Kambe's coupling scheme for a Heisenberg magnet on a graph of seven sites and 15 bonds

Site i has spin sᵢ and spin vector Sᵢ (ħ = 1). Find the lowest eigenvalue E₀, and the fields h at which the magnetization jumps when −hΣᵢ Sᵢᶻ is added, for
  (a) H = −S₁·S₂ − S₁·S₃ − S₁·S₄ − S₁·S₅ + S₁·S₆ + S₁·S₇ + S₂·S₆ + S₂·S₇ + S₃·S₆ + S₃·S₇ + S₄·S₆ + S₄·S₇ + S₅·S₆ + S₅·S₇ + 2S₆·S₇, with all spins 1/2
  (b) H = 2S₁·S₂ + 2S₁·S₃ + 2S₁·S₄ + 2S₁·S₅ + 3S₁·S₆ + 3S₁·S₇ + 3S₂·S₆ + 3S₂·S₇ + 3S₃·S₆ + 3S₃·S₇ + 3S₄·S₆ + 3S₄·S₇ + 3S₅·S₆ + 3S₅·S₇ + S₆·S₇, with all spins 1
  (c) H = 2S₁·S₂ + 2S₁·S₃ + 2S₁·S₄ + 2S₁·S₅ + 3S₁·S₆ + 3S₁·S₇ + 3S₂·S₆ + 3S₂·S₇ + 3S₃·S₆ + 3S₃·S₇ + 3S₄·S₆ + 3S₄·S₇ + 3S₅·S₆ + 3S₅·S₇ + 2S₆·S₇, with all spins 1/2
  (d) H = 2S₁·S₂ + 2S₁·S₃ + 2S₁·S₄ + 2S₁·S₅ + S₁·S₆ + S₁·S₇ + S₂·S₆ + S₂·S₇ + S₃·S₆ + S₃·S₇ + S₄·S₆ + S₄·S₇ + S₅·S₆ + S₅·S₇ + 2S₆·S₇, with all spins 1/2

(a) Let A = S₂ + S₃, B = S₄ + S₅, C = A + B, D = S₁ + C, F = S₆ + S₇, S = D + F. Then
  H = −S₁·C + 2S₆·S₇ + D·F = (1/2)C² − D² + (1/2)F² + (1/2)S² − 9/8.
These squares commute, a group of spin p has the square p(p + 1), and only the triangle rule ties their spins. For each spin of each group, keep the least sum of the terms within it, with the spins of its two parts that reach it:
  For A, spin 0 gives 0; 1 gives 0
  For B, spin 0 gives 0; 1 gives 0
  For C, spin 0 from (0, 0) gives 0; 1 from (0, 1) gives 1; 2 from (1, 1) gives 3
  For D, spin 1/2 from (1/2, 0) gives −3/4; 3/2 from (1/2, 1) gives 1 − 15/4 = −11/4; 5/2 from (1/2, 2) gives 3 − 35/4 = −23/4
  For F, spin 0 gives 0; 1 gives 1
  For S, spin 1/2 from (3/2, 1) gives −11/4 + 1 + 3/8 = −11/8; 3/2 from (5/2, 1) gives −23/4 + 1 + 15/8 = −23/8; 5/2 from (5/2, 0) gives −23/4 + 35/8 = −11/8; 7/2 from (5/2, 1) gives −23/4 + 1 + 63/8 = 25/8

So E₀ = −23/8 − 9/8 = −4, at total spin 3/2. Minimizing each square separately would give −19/2, 138% too low. The slopes of the lower convex hull of the last line are the fields: the magnetization jumps to 5/2 at h = 3/2 and to 7/2 at h = 9/2.

(b) With the same groups,
  H = 2S₁·C + S₆·S₇ + 3D·F = −C² − (1/2)D² − F² + (3/2)S² − 4.
The least partial sums are
  For A, spin 0 gives 0; 1 gives 0; 2 gives 0
  For B, spin 0 gives 0; 1 gives 0; 2 gives 0
  For C, spin 0 from (0, 0) gives 0; 1 from (0, 1) gives −2; 2 from (0, 2) gives −6; 3 from (1, 2) gives −12; 4 from (2, 2) gives −20
  For D, spin 0 from (1, 1) gives −2; 1 from (1, 2) gives −6 − 1 = −7; 2 from (1, 3) gives −12 − 3 = −15; 3 from (1, 4) gives −20 − 6 = −26; 4 from (1, 4) gives −20 − 10 = −30; 5 from (1, 4) gives −20 − 15 = −35
  For F, spin 0 gives 0; 1 gives −2; 2 gives −6
  For S, spin 0 from (2, 2) gives −15 − 6 = −21; 1 from (3, 2) gives −26 − 6 + 3 = −29; 2 from (4, 2) gives −30 − 6 + 9 = −27; 3 from (5, 2) gives −35 − 6 + 18 = −23; 4 from (5, 2) gives −35 − 6 + 30 = −11; 5 from (5, 2) gives −35 − 6 + 45 = 4; 6 from (5, 2) gives −35 − 6 + 63 = 22; 7 from (5, 2) gives −35 − 6 + 84 = 43

So E₀ = −29 − 4 = −33, at total spin 1. Minimizing each square separately would give −45, 36% too low. The magnetization jumps to 2 at h = 2, to 3 at h = 4, to 4 at h = 12, to 5 at h = 15, to 6 at h = 18 and to 7 at h = 21.

(c) With the same groups,
  H = 2S₁·C + 2S₆·S₇ + 3D·F = −C² − (1/2)D² − (1/2)F² + (3/2)S² − 9/4.
The least partial sums are
  For A, spin 0 gives 0; 1 gives 0
  For B, spin 0 gives 0; 1 gives 0
  For C, spin 0 from (0, 0) gives 0; 1 from (0, 1) gives −2; 2 from (1, 1) gives −6
  For D, spin 1/2 from (1/2, 1) gives −2 − 3/8 = −19/8; 3/2 from (1/2, 2) gives −6 − 15/8 = −63/8; 5/2 from (1/2, 2) gives −6 − 35/8 = −83/8
  For F, spin 0 gives 0; 1 gives −1
  For S, spin 1/2 from (3/2, 1) gives −63/8 − 1 + 9/8 = −31/4; 3/2 from (5/2, 1) gives −83/8 − 1 + 45/8 = −23/4; 5/2 from (5/2, 1) gives −83/8 − 1 + 105/8 = 7/4; 7/2 from (5/2, 1) gives −83/8 − 1 + 189/8 = 49/4

So E₀ = −31/4 − 9/4 = −10, at total spin 1/2. Minimizing each square separately would give −25/2, 25% too low. The magnetization jumps to 3/2 at h = 2, to 5/2 at h = 15/2 and to 7/2 at h = 21/2.

(d) With the same groups,
  H = 2S₁·C + 2S₆·S₇ + D·F = −C² + (1/2)D² + (1/2)F² + (1/2)S² − 9/4.
The least partial sums are
  For A, spin 0 gives 0; 1 gives 0
  For B, spin 0 gives 0; 1 gives 0
  For C, spin 0 from (0, 0) gives 0; 1 from (0, 1) gives −2; 2 from (1, 1) gives −6
  For D, spin 1/2 from (1/2, 1) gives −2 + 3/8 = −13/8; 3/2 from (1/2, 2) gives −6 + 15/8 = −33/8; 5/2 from (1/2, 2) gives −6 + 35/8 = −13/8
  For F, spin 0 gives 0; 1 gives 1
  For S, spin 1/2 from (3/2, 1) gives −33/8 + 1 + 3/8 = −11/4; 3/2 from (3/2, 0) gives −33/8 + 15/8 = −9/4; 5/2 from (3/2, 1) gives −33/8 + 1 + 35/8 = 5/4; 7/2 from (5/2, 1) gives −13/8 + 1 + 63/8 = 29/4

So E₀ = −11/4 − 9/4 = −5, at total spin 1/2. Minimizing each square separately would give −15/2, 50% too low. The magnetization jumps to 3/2 at h = 1/2, to 5/2 at h = 7/2 and to 7/2 at h = 6.